A bulk donor with Weyl spin–orbit coupling, in a Zeeman field

In effective atomic units, H = ½p² + 0.4σ·p − ½σ_z − 1/r, with Pauli matrices σ. Enclose E, the lowest level with J_z = L_z + σ_z/2 = 1/2, in the 3D continuum.

Bounds are rounded outwards (lower ones down, upper ones up), and each ε up to which W ≥ 0 is proved is rounded down. Gaps and percentages come from the printed numbers.

Without the attraction, H₀ has the lowest band ½p² − √((0.4p_x)² + (0.4p_y)² + (0.4p_z − 0.5)²). At its minimum the spin lies along the field, and the energy is E₀ = −0.4²/2 − 0.5 = −0.58.

Absorbing the coupling into a matrix gauge field costs at most (0.16 + 0.16 + 0.16)/2, so the diamagnetic inequality gives E ≥ −0.5 − 0.24 − 0.5 = −1.24. Giving 0.355p² to the attraction puts its lowest level in this sector, n = 1, at −0.5/0.71. Then the band of H₀ − 0.355p² starts at −0.4²/0.58 − 0.5 = −45/58. Together, E ≥ −1.4801. From above, the trial function e^(−λr) with nℓ, m, spin = 1s, 0, ↑ has ⟨H⟩ = 0.5λ² − λ − 0.5, and λ = 1 gives E ≤ −1.

To prove E ≥ ε, show that H − ε has no negative eigenvalue. For a share t of the kinetic energy, write H − ε = [t(p² + λ²)/2 − 1/r] + W. The bracket is diagonal in the Sturmians, which are Coulomb functions with the common exponent λ and ⟨1/r⟩ = 1, here times i^ℓ. Its entries are tλn − 1, with n = radial nodes + ℓ + 1, so only the first few are negative. If W ≥ 0, then W ≥ WP(PWP)⁻¹PW for any projector P (Aronszajn), and with P on a few Sturmians that leaves a finite matrix. For one function φ, with w = ⟨s, Wφ⟩ on each Sturmian s, the determinant changes sign, so that one negative eigenvalue is lifted, if ⟨φ, Wφ⟩ + Σw²/(tλn − 1) < 0. Sturmians left out of a table have w = 0.

Take t = 0.66, λ = 1.2 and ε = −1.229. Then the band of H₀ − 0.33p² starts at −0.4²/0.68 − 0.5 = −25/34. That is at least ε + tλ²/2 = −0.7538, so W ≥ 0. For the single Sturmian φ with nℓ, m, spin = 1s, 0, ↑,
  Wφ = [0.408/r + 0.509 + 0.4σ·p − ½σ_z]φ.
The table has each operator's element between s and φ at λ = 1. By scaling, w is their sum with the weights 0.509/1.2 ≈ 0.42417, 0.4 and −0.5/1.2 ≈ −0.41667, plus 0.408 for s = φ.
s (nℓ, m, spin) | overlap | σ·p | σ_z | w | tλn − 1 | w²/(tλn − 1)
1s, 0, ↑ | 1 | 0 | 1 | 0.4155 | −0.208 | −0.8300
2s, 0, ↑ | −√2/2 | 0 | −√2/2 | −0.005303 | 0.584 | 4.8e-5
2p, 1, ↓ | 0 | −1 | 0 | −0.4000 | 0.584 | 0.2740
2p, 0, ↑ | 0 | √2/2 | 0 | 0.2828 | 0.584 | 0.1369
The last column and ⟨φ, Wφ⟩ = 0.4155 add up to −0.0036 < 0. That lifts the bracket's only negative entry, so E ≥ −1.229.

A mixture φ = Σ c·s does better, at t = 0.54, λ = 1.3 and ε = −1.141. Then the band of H₀ − 0.27p² starts at −0.4²/0.92 − 0.5 = −31/46. That covers ε + tλ²/2 = −0.6847. With ⟨X⟩ for ⟨s, Xφ⟩ at λ = 1.3,
  w = ⟨s, Wφ⟩ = 0.598·n·c + 0.296⟨1⟩ + 0.4⟨σ·p⟩ − 0.5⟨σ_z⟩.
s (nℓ, m, spin) | c | ⟨1⟩ | ⟨σ·p⟩ | ⟨σ_z⟩ | w | tλn − 1 | w²/(tλn − 1)
1s, 0, ↑ | 15 | 12.08 | −4.121 | 12.08 | 4.857 | −0.298 | −79.16
2s, 0, ↑ | −1 | −9.697 | 0 | −9.697 | 0.7822 | 0.404 | 1.514
2p, 1, ↓ | 2 | 3.077 | −15.00 | −3.077 | −1.159 | 0.404 | 3.325
2p, 0, ↑ | −3 | −4.615 | 10.61 | −4.615 | 1.597 | 0.404 | 6.313
3s, 0, ↑ | 0 | 0.94211 | 2.3794 | 0.94211 | 0.7596 | 1.106 | 0.52
3p, 1, ↓ | 0 | −1.5385 | 1.4142 | 1.5385 | −0.6590 | 1.106 | 0.39
3p, 0, ↑ | 0 | 2.308 | −1.000 | 2.308 | −0.8708 | 1.106 | 0.6856
3d, 1, ↓ | 0 | 0 | 2.2426 | 0 | 0.8970 | 1.106 | 0.7275
3d, 0, ↑ | 0 | 0 | −1.831 | 0 | −0.7324 | 1.106 | 0.48
Here Σ cw = 64.96 and the last column sums to −65.20. Their total is negative, so E ≥ −1.141.

Now P takes all Sturmians with n ≤ N. The upper bound is Rayleigh–Ritz's in the same shells, with its own λ, and both are checked in interval arithmetic.
N | functions | λ | t | lower | upper | gap/binding | seconds, given λ
1 | 1 | 1.2 | 0.66 | −1.228 | −1.00 | 0.41 | 0.009
2 | 4 | 1.3 | 0.54 | −1.1384 | −1.1261 | 0.022 | 0.009
3 | 9 | 1.3 | 0.54 | −1.13333 | −1.13275 | 0.0010 | 0.009
5 | 25 | 1.3 | 0.54 | −1.13314381 | −1.13314258 | 2.2e-6 | 0.01
7 | 49 | 1.3 | 0.54 | −1.1331434667 | −1.1331434641 | 4.7e-9 | 0.01
The binding energy obeys 0.5531434641 ≤ E₀ − E ≤ 0.5531434667, and relative gaps use its lower end. The earlier lower bounds fall short of the best upper one by 19% (diamagnetic inequality), 63% (shared kinetic energy), 17% (one-function projection) and 1.4% (mixture).

Perturbation theory from −1/2 adds −0.5 at first order, and −0.24 (ℓ = 1) at second order. Its total, −1.240, is below the best lower bound by 19% of the binding energy.

At N = 3 and λ = 1.3, a small t leaves more Sturmians with tλn < 1, and a large t makes W ≥ 0 fail sooner:
t | 1/(tλ) | W ≥ 0 is proved up to ε = | lower
0.05 | 15.4 | −0.6265 | none found
0.1 | 7.69 | −0.6734 | none found
0.3 | 2.56 | −0.8678 | −1.1350
0.54 | 1.42 | −1.1303 | −1.13333
0.77 | 0.999 | −1.4985 | −1.499

The best Ritz function's moments (uncertified), with the first trial's in brackets, are ⟨1/r⟩ ≈ 1.06 (1.00), ⟨r⟩ ≈ 1.39 (1.50), ⟨σ·p⟩ ≈ −0.647 (0) and ⟨σ_z⟩ ≈ 0.943 (1.00). The weights of ℓ = 0, 1 and 2 are 0.8603, 0.1361 and 0.0036.

Other levels, bounded the same way:
sector | level | lower | upper | level − E ≥ | ≤
J_z = −1/2 | 1 | −0.75069 | −0.75068 | 0.38245 | 0.38247
J_z = 3/2 | 1 | −0.73117 | −0.73116 | 0.40197 | 0.40199
J_z = −3/2 | 1 | −0.65128 | −0.65127 | 0.48186 | 0.48188

Varying a factor on the coupling:
factor | E₀ | binding at least | at most
0.3 | −0.5072 | 0.50513 | 0.50514
0.7 | −0.5392 | 0.52704 | 0.52705
1 | −0.58 | 0.55314 | 0.55315
1.4 | −0.6568 | 0.59781 | 0.59784